Density-matrix conditions for a 12-dot piece of the triangular lattice in the extended Hubbard model

The dots, with one orbital each, lie on a triangular grid:

     1
   2   3   4
 5   6       7   8
       9  10  11
            12

The 18 nearest-neighbour bonds are 1–2–3–4, 5–6, 7–8, 9–10–11–12, 1–3, 2–5, 2–6, 3–6, 4–7, 6–9, 7–10, 7–11, 8–11 and 10–12. The Hamiltonian is H = −t Σ hᵢⱼ + U Σ nᵢ↑nᵢ↓ + Σ Vᵢⱼnᵢnⱼ, where hᵢⱼ = Σσ (c†ᵢσ cⱼσ + h.c.) hops along a bond. Here t = −1 and U = 12, so energies are in units of |t|. The last sum has each pair of dots once. At r spacings apart, Vᵢⱼ is 2/r rounded to 0.01.

We bound E₀, the lowest energy of this finite lattice model with 12 electrons and any spin, by minimizing ⟨H⟩ under conditions that every two-electron density matrix obeys. The dual solutions are verified in interval arithmetic.

Bounds are rounded outwards (lower ones down, upper ones up). Gaps, gains and their percentages come from the printed numbers.

The one-electron levels are −2.303, −1.618 (twice), −1.473, −1.236, −0.463, 0, 0.618 (twice), 1.303, 2.935 and 3.236, so 12 free electrons close a shell below a gap of 0.463. The best determinant found, which breaks spin symmetry with |n↑ − n↓| up to 0.97, gives E₀ ≤ 74.937 and a Lanczos vector of spin 0 over 853,776 determinants gives E₀ ≤ 73.941, a correlation energy of 0.996.

Averaged over spin rotations and the four permutations of the dots that preserve H, the one- and two-electron density matrices have 1431 distinct entries, which fix ⟨H⟩ and are tied by ⟨Σnᵢ⟩ = 12 and ⟨c†c(Σnᵢ − 12)⟩ = 0. Condition D asks for ⟨A†A⟩ ≥ 0 for every combination A of products cc, which gives blocks of 78 singlet and 66 triplet pairs. Alone, it lets all 66 electron pairs take the ground state of two electrons with the one-body terms divided by 11. That energy is at least 0.2923 for a singlet and 0.2923 for a triplet, so E₀ ≥ 66×(0.2923) = 19.2918. This puts 5.94 electrons in one orbital.

Q does the same for c†c†, and G for c†c less a constant, with 144 charge and 144 spin operators. T1 and T2 ask for ⟨A†A + AA†⟩ ≥ 0 with A made of ccc or of c†cc, in which three-electron terms cancel. Here their terms lie on at most two dots or on one of the 30 connected triples. Symmetry splits the blocks further.

conditions | largest block | seconds | E₀ ≥ | gap/correlation energy
DQ | 25 | 1.6 | 46.859 | 2719%
DG | 38 | 5.0 | 72.176 | 177%
DQG | 38 | 6.2 | 72.622 | 132%
DQG + T1 | 49 | 8.9 | 73.149 | 80%
DQG + T2 terms within a bond | 38 | 5.4 | 72.831 | 111%
DQG + T2 terms on any two dots | 106 | 7.2 | 73.345 | 60%
DQG + T1 + T2 | 151 | 19 | 73.529 | 41%

The optima found violate the missing conditions by these lowest eigenvalues, for A with a unit vector of coefficients over distinct products of spin orbitals.

optimum | Q (singlet, triplet) | G (charge, spin) | T1 (spin ½, 3/2) | T2 (spin ½, 3/2)
D | −4.9, −2.0 | −30, −22 | −5.0, −2.0 | −18, −8.4
DQ | imposed | −5.0, −3.2 | −0.50, −0.50 | −5.0, −1.3
DG | −0.11, −0.031 | imposed | −0.13, −0.048 | −0.19, −0.12
DQG | imposed | imposed | −0.13, −0.060 | −0.18, −0.12
DQG + T1 | imposed | imposed | imposed | −0.076, −0.082

A most violated T2 operator at the DQG optimum has 3%, 69% and 28% of its weight on one, two and three dots. Of the 0.907 that T1 and T2 gain together, T1 alone brings 58% and T2 within bonds 23%. Taking one block out of DQG lowers its unrounded bound by 22.128 for G's charge block, 0.501 for G's spin block, 0.441 for Q's singlets and 0.312 for D's singlets, and by under 0.001 for D's triplets or Q's triplets. Some of the uncertified optimal moments compare with the symmetry-averaged trial state's as follows.

moment | DQ | DQG | all five | trial state
⟨n₁⟩ | 1.000 | 1.041 | 1.040 | 1.039
⟨n₂⟩ | 1.000 | 0.995 | 0.982 | 0.975
⟨n₃⟩ | 1.000 | 0.960 | 0.964 | 0.968
⟨n₄⟩ | 1.000 | 1.002 | 1.011 | 1.011
⟨n₁↑n₁↓⟩ | 0.000 | 0.054 | 0.053 | 0.052
⟨n₂↑n₂↓⟩ | 0.000 | 0.034 | 0.029 | 0.022
⟨n₃↑n₃↓⟩ | 0.000 | 0.024 | 0.027 | 0.024
⟨n₄↑n₄↓⟩ | 0.000 | 0.031 | 0.036 | 0.033
⟨h₁₂⟩ | 0.000 | −0.568 | −0.547 | −0.509
⟨h₁₃⟩ | 0.000 | −0.557 | −0.518 | −0.553
⟨h₂₃⟩ | 0.000 | −0.321 | −0.219 | −0.159
⟨h₃₄⟩ | 0.000 | −0.597 | −0.580 | −0.530
⟨h₃₆⟩ | 0.000 | −0.479 | −0.417 | −0.270
⟨S₁·S₂⟩ | 0.000 | −0.360 | −0.382 | −0.355
⟨S₁·S₃⟩ | 0.000 | −0.302 | −0.308 | −0.361
⟨S₂·S₃⟩ | 0.000 | −0.006 | 0.015 | 0.076
⟨S₃·S₄⟩ | 0.000 | −0.397 | −0.400 | −0.411
natural occupation 5 | 1.000 | 1.432 | 1.366 | 1.306
natural occupation 6 | 1.000 | 0.995 | 1.007 | 0.998
natural occupation 7 | 1.000 | 0.994 | 0.962 | 0.996
natural occupation 8 | 1.000 | 0.662 | 0.753 | 0.744

As the electron number N varies, the first three rungs give these lower bounds.

N | best determinant | trial spin | E₀ ≤ | DQ | DG | DQG | last gap/correlation energy
8 | 22.569 | 0 | 21.884 | 11.115 | 20.712 | 20.770 | 163%
9 | 32.626 | 1/2 | 31.868 | 17.901 | 30.264 | 30.358 | 199%
10 | 44.282 | 0 | 43.526 | 26.086 | 41.832 | 41.967 | 206%
11 | 59.142 | 1/2 | 57.873 | 35.941 | 55.660 | 55.827 | 161%
12 | 74.937 | 0 | 73.941 | 46.859 | 72.176 | 72.622 | 132%
13 | 97.440 | 1/2 | 95.937 | 74.328 | 91.463 | 93.641 | 153%
14 | 120.485 | 0 | 118.669 | 102.308 | 113.205 | 117.091 | 87%